Three particles of charge −1 and three of charge 2 in a parabolic dot, at coupling 0.02

In the 3D continuum and in oscillator units, H = Σ (pᵢ² + rᵢ²)/2 + 0.02Σ qᵢqⱼ/rᵢⱼ, with each pair counted once, q = −1 for three particles and q = 2 for three, and no exchange symmetry imposed. Bound the lowest energy E.

Final and intermediate bounds are rounded outwards (lower ones down, upper ones up). Gaps come from the printed numbers.

1. Hall and Post's identity. Σ pᵢ² = ((Σ pᵢ)² + Σ (pᵢ − pⱼ)²)/6, and the same holds for positions. A pair has r = rᵢⱼ, −i∇ = (pᵢ − pⱼ)/2 and g = 3qᵢqⱼ times the coupling. H is the centre of mass, at 3/2, plus 1/3 of a sum over pairs of h = −∇² + r²/4 + g/r, with g = 0.06 for three −− pairs, 0.24 for three ++ pairs and −0.12 for nine +− pairs. Replacing each h by its lowest level bounds E from below. That is an s level, so only s levels count here. At g = 0 the first two are 3/2 and 7/2. In the first, ⟨1/r⟩ = √(2/π), which is between 0.79788 and 0.79789, ⟨r⟩ is twice that, and 1/r has the variance 1 − 2/π < 0.3634.

2. Shared kinetic energy and Bazley. An attraction can take a share t of the kinetic energy, which makes a hydrogen atom at −g²/(4t) and leaves an oscillator scaled by √(1 − t). By Cauchy–Schwarz, a repulsion lifts the lowest level by at least g/⟨r⟩, up to the next s level (Bazley).
g = 0.06: h ≥ 1.5 + min(0.06/(2·0.79789), 2) ≥ 1.537599
g = 0.24: h ≥ 1.5 + min(0.24/(2·0.79789), 2) ≥ 1.650396
g = −0.12: h ≥ 1.5·√0.93 − 0.12²/(4·0.07) ≥ 1.395119
So E ≥ 3/2 + 1.537599 + 1.650396 + 3·1.395119 ≥ 8.87335.

3. Temple's inequality. In the ground state at g = 0, h has the mean 3/2 + g√(2/π) and the variance g²(1 − 2/π). If the mean is below the second s level, the lowest is at least mean − variance/(second − mean). A repulsion only raises levels, and for an attraction, Weyl's inequality bounds the second s level by the oscillator's second plus the atom's first.
g = 0.06: the second s level is at least 3.5, and the mean is between 1.547873 and 1.547874, so h ≥ 1.547873 − 0.3634·0.06²/(3.5 − 1.547874) ≥ 1.547202.
g = 0.24: the second s level is at least 3.5, and the mean is between 1.691492 and 1.691493, so h ≥ 1.691492 − 0.3634·0.24²/(3.5 − 1.691493) ≥ 1.679917.
g = −0.12: the second s level is at least 3.5·√0.955 − 0.12²/(4·0.045) ≥ 3.340, and the mean is between 1.404253 and 1.404254, so h ≥ 1.404253 − 0.3634·0.12²/(3.340 − 1.404254) ≥ 1.401549.
So E ≥ 3/2 + 1.547202 + 1.679917 + 3·1.401549 ≥ 8.93176.

4. A squeezed Gaussian. Any state's mean energy bounds E from above. Take the ground state without charges, and multiply the variance of each relative (Jacobi) mode by some u, which makes its energy 0.75(u + 1/u). A pair whose variance is multiplied by s has ⟨1/r⟩ = √(2/π)/√s. A like pair has its group's factor. The variance of a +− pair comes from each particle's offset from its group's centre, with the share (n − 1)/(2n) for a group of n, and the rest from the centres' separation. Take u = 0.99 for the two modes within the negative charges, 1.015 for the two modes within the positive charges and 0.97 for the motion of one sign against the other. A +− pair's variance is then multiplied by (1/3)·0.99 + (1/3)·1.015 + (1/3)·0.97 = 119/120.
The relative oscillators give 0.75·(2·(0.99 + 1/0.99) + 2·(1.015 + 1/1.015) + 0.97 + 1/0.97) ≤ 7.501180, and the charges 0.02·√(2/π)·(3/√0.99 + 12/√1.015 − 18/√(119/120)) ≤ −0.050256. So E ≤ 3/2 + 7.501180 − 0.050256 ≤ 8.95093.

Result: 8.93176 ≤ E ≤ 8.95093. Relative to the attraction in the free ground state, 9·0.04·√(2/π) ≈ 0.287, the gaps are 27.0% (shared kinetic energy and Bazley) and 6.7% (Temple). So the charges lower the energy from 9.

Second case. H = Σ (pᵢ² + rᵢ²)/2 + 0.04Σ qᵢqⱼ/rᵢⱼ, with each pair counted once, q = −1 for three particles and q = 2 for three, and no exchange symmetry imposed.

1. Hall and Post's identity. H is the centre of mass, at 3/2, plus 1/3 of a sum over pairs of h = −∇² + r²/4 + g/r, with g = 0.12 for three −− pairs, 0.48 for three ++ pairs and −0.24 for nine +− pairs.

2. Shared kinetic energy and Bazley.
g = 0.12: h ≥ 1.5 + min(0.12/(2·0.79789), 2) ≥ 1.575198
g = 0.48: h ≥ 1.5 + min(0.48/(2·0.79789), 2) ≥ 1.800793
g = −0.24: h ≥ 1.5·√0.87 − 0.24²/(4·0.13) ≥ 1.288337
So E ≥ 3/2 + 1.575198 + 1.800793 + 3·1.288337 ≥ 8.74100.

3. Temple's inequality.
g = 0.12: the second s level is at least 3.5, and the mean is between 1.595746 and 1.595747, so h ≥ 1.595746 − 0.3634·0.12²/(3.5 − 1.595747) ≥ 1.592997.
g = 0.48: the second s level is at least 3.5, and the mean is between 1.882984 and 1.882985, so h ≥ 1.882984 − 0.3634·0.48²/(3.5 − 1.882985) ≥ 1.831205.
g = −0.24: the second s level is at least 3.5·√0.91 − 0.24²/(4·0.09) ≥ 3.178, and the mean is between 1.308507 and 1.308508, so h ≥ 1.308507 − 0.3634·0.24²/(3.178 − 1.308508) ≥ 1.297310.
So E ≥ 3/2 + 1.592997 + 1.831205 + 3·1.297310 ≥ 8.81613.

4. A squeezed Gaussian. Take u = 0.984 for the two modes within the negative charges, 1.03 for the two modes within the positive charges and 0.94 for the motion of one sign against the other. A +− pair's variance is then multiplied by (1/3)·0.984 + (1/3)·1.03 + (1/3)·0.94 = 1477/1500.
The relative oscillators give 0.75·(2·(0.984 + 1/0.984) + 2·(1.03 + 1/1.03) + 0.94 + 1/0.94) ≤ 7.504574, and the charges 0.04·√(2/π)·(3/√0.984 + 12/√1.03 − 18/√(1477/1500)) ≤ −0.105045. So E ≤ 3/2 + 7.504574 − 0.105045 ≤ 8.89953.

Result: 8.81613 ≤ E ≤ 8.89953. Relative to the attraction in the free ground state, 9·0.08·√(2/π) ≈ 0.574, the gaps are 27.6% (shared kinetic energy and Bazley) and 14.5% (Temple). So the charges lower the energy from 9.

Third case. H = Σ (pᵢ² + rᵢ²)/2 + 0.08Σ qᵢqⱼ/rᵢⱼ, with each pair counted once, q = −1 for three particles and q = 2 for three, and no exchange symmetry imposed.

1. Hall and Post's identity. H is the centre of mass, at 3/2, plus 1/3 of a sum over pairs of h = −∇² + r²/4 + g/r, with g = 0.24 for three −− pairs, 0.96 for three ++ pairs and −0.48 for nine +− pairs.

2. Shared kinetic energy and Bazley.
g = 0.24: h ≥ 1.5 + min(0.24/(2·0.79789), 2) ≥ 1.65039
g = 0.96: h ≥ 1.5 + min(0.96/(2·0.79789), 2) ≥ 2.10158
g = −0.48: h ≥ 1.5·√0.74 − 0.48²/(4·0.26) ≥ 1.06881
So E ≥ 3/2 + 1.65039 + 2.10158 + 3·1.06881 = 8.4584.

3. Temple's inequality.
g = 0.24: the second s level is at least 3.5, and the mean is between 1.69149 and 1.69150, so h ≥ 1.69149 − 0.3634·0.24²/(3.5 − 1.69150) ≥ 1.67991.
g = 0.96: the second s level is at least 3.5, and the mean is between 2.26596 and 2.26597, so h ≥ 2.26596 − 0.3634·0.96²/(3.5 − 2.26597) ≥ 1.99456, and step 2's value stays.
g = −0.48: the second s level is at least 3.5·√0.83 − 0.48²/(4·0.17) ≥ 2.849, and the mean is between 1.11701 and 1.11702, so h ≥ 1.11701 − 0.3634·0.48²/(2.849 − 1.11702) ≥ 1.06866, and step 2's value stays.
So E ≥ 3/2 + 1.67991 + 2.10158 + 3·1.06881 ≥ 8.4879.

4. A squeezed Gaussian. Take u = 0.97 for the two modes within the negative charges, 1.06 for the two modes within the positive charges and 0.9 for the motion of one sign against the other. A +− pair's variance is then multiplied by (1/3)·0.97 + (1/3)·1.06 + (1/3)·0.9 = 293/300.
The relative oscillators give 0.75·(2·(0.97 + 1/0.97) + 2·(1.06 + 1/1.06) + 0.9 + 1/0.9) ≤ 7.51482, and the charges 0.08·√(2/π)·(3/√0.97 + 12/√1.06 − 18/√(293/300)) ≤ −0.22419. So E ≤ 3/2 + 7.51482 − 0.22419 ≤ 8.7907.

Result: 8.4879 ≤ E ≤ 8.7907. Relative to the attraction in the free ground state, 9·0.16·√(2/π) ≈ 1.15, the gaps are 28.9% (shared kinetic energy and Bazley) and 26.3% (Temple). So the charges lower the energy from 9.